A particle in a polyiamond of 25 triangles

·· ·· ·· ·· ▼A ▲B ▼C ▲D
·· ·· ▲E ▼F ▲G ▼H ▲I ▼J
▼K ▲L ▼M ▲N ▼O ▲P ▼Q ▲R
▲S ▼T ▲U ▼V ▲W ▼X ▲Y ··

These equilateral triangles of side 1 are joined along their common edges. Bound the lowest eigenvalue λ₁ of the continuum −∇² with hard walls. Which corners limit the accuracy?

Bounds are rounded outwards (lower ones down, upper ones up), and the tabulated levels μ are rounded down. Gaps come from the printed bounds.

The area is 25√3/4, so Faber–Krahn gives λ₁ ≥ 1.678. Along the three lattice directions, chord lengths ℓ are at most (4, 4, 3) in N, O, P, Q, V, W and X; (4, 3, 3) in G, H, I and M; (3, 3, 3) in E and F. Each chord costs at least π²/ℓ², |∇ψ|² is 2/3 of the three squared derivatives' sum, and no triangle, listed or not, has a smaller Σ1/ℓ² than the first, so λ₁ ≥ (2π²/3)(1/16 + 1/16 + 1/9) ≥ 1.553.

Crouzeix–Raviart functions are linear on each triangle and match only at edge midpoints. Their lowest level μ obeys μu = 16u − 4s, where s sums u over the other edges of an edge's two triangles. By Collatz–Wielandt, the largest s/u for any positive u on the 29 inner edges bounds μ from below:

edge | u | s | s/u ≤
AB | 23 | 26 + 55 = 81 | 3.522
BC | 26 | 23 + 55 + 12 = 90 | 3.462
BH | 55 | 23 + 26 + 76 + 67 = 192 | 3.491
CD | 12 | 26 + 16 = 42 | 3.500
DJ | 16 | 12 + 42 = 54 | 3.375
EF | 28 | 42 + 55 = 97 | 3.465
EM | 42 | 28 + 48 + 71 = 147 | 3.500
FG | 55 | 28 + 76 + 89 = 193 | 3.510
GH | 76 | 55 + 55 + 89 + 67 = 266 | 3.500
GO | 89 | 55 + 76 + 91 + 91 = 313 | 3.517
HI | 67 | 55 + 76 + 42 + 63 = 236 | 3.523
IJ | 42 | 16 + 67 + 63 = 146 | 3.477
IQ | 63 | 67 + 42 + 74 + 39 = 222 | 3.524
KL | 23 | 48 + 33 = 81 | 3.522
LM | 48 | 42 + 23 + 33 + 71 = 169 | 3.521
LT | 33 | 23 + 48 + 17 + 26 = 114 | 3.455
MN | 71 | 42 + 48 + 91 + 69 = 250 | 3.522
NO | 91 | 89 + 71 + 69 + 91 = 320 | 3.517
NV | 69 | 71 + 91 + 39 + 42 = 243 | 3.522
OP | 91 | 89 + 91 + 74 + 67 = 321 | 3.528
PQ | 74 | 63 + 91 + 67 + 39 = 260 | 3.514
PX | 67 | 91 + 74 + 40 + 31 = 236 | 3.523
QR | 39 | 63 + 74 = 137 | 3.513
ST | 17 | 33 + 26 = 59 | 3.471
TU | 26 | 33 + 17 + 39 = 89 | 3.424
UV | 39 | 69 + 26 + 42 = 137 | 3.513
VW | 42 | 69 + 39 + 40 = 148 | 3.524
WX | 40 | 67 + 42 + 31 = 140 | 3.500
XY | 31 | 67 + 40 = 107 | 3.452

So μ ≥ 16 − 4×321/91 = 172/91, from OP. Liu's bound 1/λ₁ ≤ 1/μ + (0.1893h)² allows for what such functions miss on triangles of side h. With h = 1 it gives λ₁ ≥ 1.770. From above, take a continuous piecewise linear ψ with these values on the lattice with h = 1/2, where dots lie on the wall:

                 ·   ·   ·   ·   ·
                   ·   2   3   2   ·
             ·   ·   ·   7   6   3   ·
           ·   7  10  12  11   6   ·
 ·   ·   ·   9  15  17  15   9   ·
   ·   3   9  16  19  17  11   4   ·
     ·   6  12  16  16  11   ·   ·   ·
   ·   2   6   8   9   8   4   ·
 ·   ·   ·   ·   ·   ·   ·   ·   ·

With Σψ² = 3673 and Σψψ′ = 9368 over neighbouring pairs, λ₁ ≤ 32(11019 − 9368)/(11019 + 9368) ≤ 2.592. On finer meshes, the same two methods give:

h | edges | μ | lower | upper | gap/upper | time
1/2 | 133 | 2.1965 | 2.154 | 2.582 | 17% | 10 ms
1/4 | 566 | 2.291 | 2.279 | 2.431 | 6.3% | 20 ms
1/8 | 2332 | 2.3283 | 2.325 | 2.382 | 2.4% | 50 ms
1/16 | 9464 | 2.3429 | 2.342 | 2.365 | 0.97% | 0.5 s (also bounding λ₂ to λ₅)

The finest mesh also proves λ₂ ≥ ρ = 4.34. For a normalized trial state u of energy Λ < ρ and a field σ with div σ = −Λu, let η² = ∫|σ − ∇u|². Lehmann–Goerisch gives 1/λ₁ ≤ 1/Λ + ρη²/(Λ²(ρ − Λ)).

degree | triangles | η² | lower | upper Λ | gap/upper | time
2 | 100 | 0.040 | 2.296 | 2.382 | 3.6% | 20 ms
4 | 100 | 0.010 | 2.337 | 2.3595 | 0.95% | 30 ms
2 | 200, graded | 0.0057 | 2.345 | 2.3583 | 0.56% | 20 ms
4 | 300, graded | 4.8×10⁻⁵ | 2.35312 | 2.35323 | 0.0047% | 60 ms

At a corner of angle θ, ψ grows as r to the power 180°/θ. With degree 4 and no grading, the small triangles that touch singular corners hold these shares of η²:

corner shared by | angle | exponent | share
PQRXY | 300° | 3/5 | 45.6%
ABFGH | 300° | 3/5 | 43.2%
IJQR | 240° | 3/4 | 4.7%
EKLM | 240° | 3/4 | 4.5%
KLST | 240° | 3/4 | 1.5%
the other three together | – | – | 0.1%

The rest of the mesh holds 0.4%.